Anticommuting sets for the Ising model in a tilted field on an open chain of four sites

Each site has a spin ½ with Pauli matrices X, Y, Z, and a string is a product of these. Enclose the lowest eigenvalue E₀ of
  (a) H = −3Z₁Z₂ − Z₂Z₃ − 3Z₃Z₄ − 3X₁ − 3X₂ − 3X₃ − 3X₄ − Z₁ − Z₂ − Z₃ − Z₄
  (b) H = −2Z₁Z₂ − 2Z₂Z₃ − 2Z₃Z₄ − 5X₁ − 2X₂ − 2X₃ − 5X₄ − Z₁ − Z₂ − Z₃ − Z₄

Bounds are rounded outwards (lower ones down, upper ones up). Percentages come from the rounded numbers as printed.

(a) Giving each term its own lowest eigenvalue, E₀ ≥ −23. These terms anticommute:
  Z₁Z₂ with X₁, X₂
  Z₂Z₃ with X₂, X₃
  Z₃Z₄ with X₃, X₄
  X₁ with Z₁
  X₂ with Z₂
  X₃ with Z₃
  X₄ with Z₄
A sum Σ aP of mutually anticommuting strings squares to Σ a², so it is at least −√(Σ a²). Splitting the terms into such groups,
  −3X₁ − Z₁ ≥ −√(9 + 1) = −√10
  −3X₂ − 3Z₁Z₂ ≥ −√(9 + 9) = −3√2
  −3X₃ − Z₃ ≥ −√(9 + 1) = −√10
  −3X₄ − 3Z₃Z₄ ≥ −√(9 + 9) = −3√2
  −Z₂ − Z₂Z₃ − Z₄ ≥ −3 (term by term)
and E₀ ≥ −3 − 6√2 − 2√10 ≥ −17.8099.

Putting a = ⟨P⟩ gives Σ⟨P⟩² ≤ 1 on any such set. These inequalities can be added with weights, even where the sets overlap. The weighted sets
  2 × {X₁, Z₁}
  2 × {X₂, Z₂}
  4 × {Z₁Z₂, X₁}
  3 × {Z₁Z₂, X₂}
  2 × {X₃, Z₃}
  1 × {Z₂Z₃, X₂}
  1 × {Z₂Z₃, X₃}
  2 × {X₄, Z₄}
  3 × {Z₃Z₄, X₃}
  4 × {Z₃Z₄, X₄}
add up to 7⟨Z₁Z₂⟩² + 2⟨Z₂Z₃⟩² + 7⟨Z₃Z₄⟩² + 6⟨X₁⟩² + 6⟨X₂⟩² + 6⟨X₃⟩² + 6⟨X₄⟩² + 2⟨Z₁⟩² + 2⟨Z₂⟩² + 2⟨Z₃⟩² + 2⟨Z₄⟩² ≤ 24. By Cauchy–Schwarz, with each squared coupling divided by its coefficient in that sum,
  ⟨H⟩² ≤ 24·(9/7 + 1/2 + 9/7 + 9/6 + 9/6 + 9/6 + 9/6 + 1/2 + 1/2 + 1/2 + 1/2) = 1860/7,
so E₀ ≥ −16.3008.

For an upper bound, take these blocks side by side (unnormalized, with Z = 1 on ↑):
  3|↑↑⟩ + |↑↓⟩ + |↓↑⟩ + |↓↓⟩ on sites 1 and 2, with ⟨X₁⟩ = ⟨Z₁⟩ = ⟨X₂⟩ = ⟨Z₂⟩ = ⟨Z₁Z₂⟩ = 2/3
  3|↑↑⟩ + |↑↓⟩ + |↓↑⟩ + |↓↓⟩ on sites 3 and 4, with ⟨X₃⟩ = ⟨Z₃⟩ = ⟨X₄⟩ = ⟨Z₄⟩ = ⟨Z₃Z₄⟩ = 2/3
A term's mean is the product of its parts' means in the blocks. This gives ⟨H⟩ = −3·(2/3) − (2/3)·(2/3) − 3·(2/3) − 3·(2/3) − 3·(2/3) − 3·(2/3) − 3·(2/3) − 2/3 − 2/3 − 2/3 − 2/3 = −136/9 ≤ −15.1111.

Hence −16.3008 ≤ E₀ ≤ −15.1111, a gap of 7.9% of the trial energy's depth below the spectrum's mean (at 0). Numerically (uncertified) E₀ ≈ −15.2104, so the lower bound has 92% of the slack. In the numerical ground state the sets have Σ⟨P⟩² ≈ 0.94, 0.94, 0.89, 0.82, 0.94, 0.73, 0.73, 0.94, 0.82, 0.89. Equality in the bound would need, among other things, ⟨X₂⟩ ≈ 0.74, ⟨X₃⟩ ≈ 0.74 and ⟨Z₂Z₃⟩ ≈ 0.74, where that state has 0.66, 0.66 and 0.54.

(b) Term by term, E₀ ≥ −24. Grouping the terms,
  −5X₁ − 2Z₁Z₂ ≥ −√(25 + 4) = −√29
  −2X₂ − Z₂ ≥ −√(4 + 1) = −√5
  −2X₃ − 2Z₂Z₃ ≥ −√(4 + 4) = −2√2
  −5X₄ − 2Z₃Z₄ ≥ −√(25 + 4) = −√29
  −Z₁ − Z₃ − Z₄ ≥ −3 (term by term)
and E₀ ≥ −3 − 2√2 − √5 − 2√29 ≥ −18.8349.

The weighted sets
  3 × {X₁, Z₁}
  2 × {X₂, Z₂}
  5 × {Z₁Z₂, X₁}
  2 × {X₃, Z₃}
  2 × {Z₂Z₃, X₂}
  2 × {Z₂Z₃, X₃}
  3 × {X₄, Z₄}
  5 × {Z₃Z₄, X₄}
add up to 5⟨Z₁Z₂⟩² + 4⟨Z₂Z₃⟩² + 5⟨Z₃Z₄⟩² + 8⟨X₁⟩² + 4⟨X₂⟩² + 4⟨X₃⟩² + 8⟨X₄⟩² + 3⟨Z₁⟩² + 2⟨Z₂⟩² + 2⟨Z₃⟩² + 3⟨Z₄⟩² ≤ 24. By Cauchy–Schwarz,
  ⟨H⟩² ≤ 24·(4/5 + 4/4 + 4/5 + 25/8 + 4/4 + 4/4 + 25/8 + 1/3 + 1/2 + 1/2 + 1/3) = 1502/5,
so E₀ ≥ −17.3321.

For an upper bound, take these blocks side by side:
  5|↑↑⟩ + |↑↓⟩ + 3|↓↑⟩ + |↓↓⟩ on sites 1 and 2, with ⟨X₁⟩ = ⟨Z₂⟩ = 8/9, ⟨Z₁⟩ = ⟨X₂⟩ = ⟨Z₁Z₂⟩ = 4/9
  5|↑↑⟩ + 3|↑↓⟩ + |↓↑⟩ + |↓↓⟩ on sites 3 and 4, with ⟨X₃⟩ = ⟨Z₄⟩ = ⟨Z₃Z₄⟩ = 4/9, ⟨Z₃⟩ = ⟨X₄⟩ = 8/9
This gives ⟨H⟩ = −2·(4/9) − 2·(8/9)·(8/9) − 2·(4/9) − 5·(8/9) − 2·(4/9) − 2·(4/9) − 5·(8/9) − 4/9 − 8/9 − 8/9 − 4/9 = −1352/81 ≤ −16.6913.

Hence −17.3321 ≤ E₀ ≤ −16.6913, a gap of 3.8% of the trial energy's depth below the spectrum's mean (at 0). Numerically E₀ ≈ −16.7604, so the lower bound has 89% of the slack. In the ground state the sets have Σ⟨P⟩² ≈ 0.98, 0.97, 0.97, 0.97, 0.83, 0.83, 0.98, 0.97. Equality in the bound would need, among other things, ⟨X₂⟩ ≈ 0.69, ⟨X₃⟩ ≈ 0.69 and ⟨Z₁Z₂⟩ ≈ 0.55, where that state has 0.54, 0.54 and 0.44.